Limits on short-range order in an alloy on the 1/5-depleted square lattice

The infinite 1/5-depleted square lattice consists of the integer points (x, y) with x + 2y not divisible by 5, with metric R² = x² + y². A fraction θ of the sites hold solute atoms (n = 1), and the rest host atoms (n = 0). Each symmetry class of pairs has a mean P = ⟨nᵢnⱼ⟩ and a Warren–Cowley parameter α = (P − θ²)/(θ − θ²).

class | R² | example | pairs per site
1 | 1 | (1,0) to (2,0) | 1
1′ | 1 | (0,1) to (1,1) | 1/2
2 | 2 | (1,0) to (0,1), ends share no class-1 neighbours | 1
2′ | 2 | (1,0) to (2,1), ends share 2 class-1 neighbours | 1/2

Bound α₂′ from both sides, over all arrangements with (θ, α₁, α₁′, α₂) = (1/4, 0.25, −0.25, −0.2), (1/2, 0.25, −0.9, −0.15), (1/2, −1, 0.8, −0.8) or (1/3, −0.3, 0.3, −0.35).

An inequality that holds in every state of a small cluster can be averaged over all the cluster's symmetry images. That makes it a linear constraint on the moments (θ, P₁, P₁′, P₂, P₂′) in any configuration, periodic or not. Below, a, b, c, … are the values on a cluster's sites, in order, and brackets give the classes of their pairs. Coexisting domains of periodic structures attain any weighted mean of their moments.

For (1/4, 0.25, −0.25, −0.2), P = (1 + 3α)/16.
Trivially P₁ ≥ 0, so α₁ ≥ −1/3. Let I be solute atoms only where 2x − y ≡ 1 mod 5 (4-site cell), with moments (1/4, 0, 0, 0, 0). Pure I attains it.
On the pair a (1,0), b (2,0) [in class 1], L₁ = ⟨b(1−a)⟩ = θ − P₁ ≥ 0.
P₁ = θ − L₁ ≤ 1/4, so α₁ ≤ 1. Let II be the pure host, with moments (0, 0, 0, 0, 0). Let III be the pure solute, with moments (1, 1, 1, 1, 1). The mixture (3/4) II + (1/4) III attains it.

Now fix α₁ = 0.25, so that P₁ = 7/64.
Trivially P₁′ ≥ 0, so α₁′ ≥ −1/3. Let IV be solute atoms only where x + y ≡ 0 mod 2 (8-site cell), with moments (1/2, 0, 0, 1/2, 1/2). Let V be solute atoms only where 2x − y ≡ 3, 4 mod 5 (4-site cell), with moments (1/2, 1/4, 0, 1/4, 0). The mixture (1/2) II + (1/16) IV + (7/16) V attains it.
On (0,1), (1,1) [in class 1′], L₂ = ⟨b(1−a)⟩ = θ − P₁′ ≥ 0.
P₁′ = θ − L₂ ≤ 1/4, so α₁′ ≤ 1. Let VI be solute atoms only where 2x − y ≡ 2, 3 mod 5 (4-site cell), with moments (1/2, 0, 1/2, 0, 1/2). The mixture (39/64) II + (9/32) VI + (7/64) III attains it.

Now fix α₁′ = −0.25, so that P₁ = 7/64 and P₁′ = 1/64.
Trivially P₂ ≥ 0, so α₂ ≥ −1/3. Let VII be solute atoms only where 2x − y ≡ 1, 4, 8, 12 mod 15 (12-site cell), with moments (1/3, 0, 0, 0, 1/6). Let VIII be solute atoms only at (0,−1), (1,−1), (3,−1), (3,0), (0,1), (0,2), (2,2), (3,2), with periods (5,0), (0,5) (20-site cell), with moments (2/5, 1/5, 0, 0, 0). The mixture (3/8) II + (3/64) VII + (35/64) VIII + (1/32) VI attains it.
On the right triangle a (1,0), b (0,1), c (1,1) [ac in class 1; bc in 1′; ab in 2], the integer N = b+c−a has ⟨N⟩ = θ and ⟨N²⟩ = 3θ − 2P₁ + 2P₁′ − 2P₂, so N(N−1) ≥ 0 gives L₃ = θ − P₁ + P₁′ − P₂ ≥ 0.
P₂ = θ − P₁ + P₁′ − L₃ ≤ 5/32, so α₂ ≤ 1/2. Let IX be solute atoms only where 3x + y ≡ 1, 2, 8, 9 mod 10 (8-site cell), with moments (1/2, 1/2, 0, 0, 1/2). The mixture (33/64) II + (9/32) IV + (3/16) IX + (1/64) III attains it.

Now fix α₂ = −0.2, so that P₁ = 7/64, P₁′ = 1/64 and P₂ = 1/40.
Trivially P₂′ ≥ 0, so α₂′ ≥ −1/3. Let X be solute atoms only where 3x + y ≡ 1, 4 mod 10 (8-site cell), with moments (1/4, 0, 1/4, 0, 0). Let XI be solute atoms only where 2x − y ≡ 1, 2, 8, 9 mod 10 (8-site cell), with moments (1/2, 1/4, 1/4, 1/2, 0). The mixture (109/320) II + (9/80) I + (1/80) X + (31/64) VIII + (1/20) XI attains it.
On (1,0), (2,1) [in class 2′], L₄ = ⟨b(1−a)⟩ = θ − P₂′ ≥ 0.
P₂′ = θ − L₄ ≤ 1/4, so α₂′ ≤ 1. Let XII be solute atoms only where 3x + y ≡ 1, 9 mod 10 (8-site cell), with moments (1/4, 0, 0, 0, 1/4). Let XIII be solute atoms only at (1,−1), (−1,0), (3,0), (0,1), (2,2), (0,3), with periods (4,−2), (2,4) (16-site cell), with moments (3/8, 0, 0, 1/8, 3/8). The mixture (7/20) II + (1/5) XII + (1/5) XIII + (1/32) VI + (7/32) IX attains it. These bounds on α₂′ span 100% of a lone pair's range, −1/3 to 1.

For (1/2, 0.25, −0.9, −0.15), P = (1 + α)/4, so P₁ = 5/16, P₁′ = 1/40 and P₂ = 17/80.
On (1,0), (2,0), (1,1) [ab, ac in 1; bc in 2′], (b+c−a)(b+c−a−1) ≥ 0 gives L₅ = θ − 2P₁ + P₂′ ≥ 0.
P₂′ = 2P₁ + L₅ − θ ≥ 1/8, so α₂′ ≥ −1/2. The mixture (1/40) II + (3/4) V + (1/5) IX + (1/40) III attains it.
P₂′ = θ − L₄ ≤ 1/2, so α₂′ ≤ 1. The mixture (1/40) II + (3/8) IV + (23/40) IX + (1/40) III attains it. These bounds on α₂′ span 75% of a lone pair's range, −1 to 1.

For (1/2, −1, 0.8, −0.8), P = (1 + α)/4, so P₁ = 0, P₁′ = 9/20 and P₂ = 1/20.
On the sites of L₅, (a+b+c−1)(a+b+c−2) ≥ 0 gives L₆ = 1 − 3θ + 2P₁ + P₂′ ≥ 0.
P₂′ = 3θ + L₆ − 1 − 2P₁ ≥ 1/2, so α₂′ ≥ 1. The mixture (1/10) IV + (9/10) VI attains it.
P₂′ = θ − L₄ ≤ 1/2, so α₂′ ≤ 1. The mixture (1/10) IV + (9/10) VI attains it. That forces α₂′ = 1.

For (1/3, −0.3, 0.3, −0.35), P = (1 + 2α)/9, so P₁ = 2/45, P₁′ = 8/45 and P₂ = 1/30.
On the square a (1,0), b (2,0), c (1,1), d (2,1) [ab, ac, bd, cd in 1; ad, bc in 2′], N = a+b+c+d has ⟨N⟩ = 4θ and ⟨N²⟩ = 4θ + 8P₁ + 4P₂′, so (N−1)(N−2) ≥ 0 gives L₇ = 1 − 4θ + 4P₁ + 2P₂′ ≥ 0.
P₂′ = (4θ + L₇ − 1 − 4P₁)/2 ≥ 7/90, so α₂′ ≥ −3/20. Let XIV be solute atoms only at (0,−1), (−1,0), (1,0), (0,1), with periods (4,−2), (2,4) (16-site cell), with moments (1/4, 0, 0, 1/4, 0). Let XV be solute atoms only where y ≡ 0 mod 2 (8-site cell), with moments (1/2, 1/4, 1/4, 0, 0). The mixture (2/15) XIV + (17/45) X + (7/30) VII + (7/90) VI + (8/45) XV attains it.
P₂′ = θ − L₄ ≤ 1/3, so α₂′ ≤ 1. The mixture (11/45) II + (2/45) XII + (4/15) XIII + (16/45) VI + (4/45) IX attains it. These bounds on α₂′ span 77% of a lone pair's range, −1/2 to 1.

The searches whose results were kept took under 0.01 s, with candidate clusters and inequalities already listed.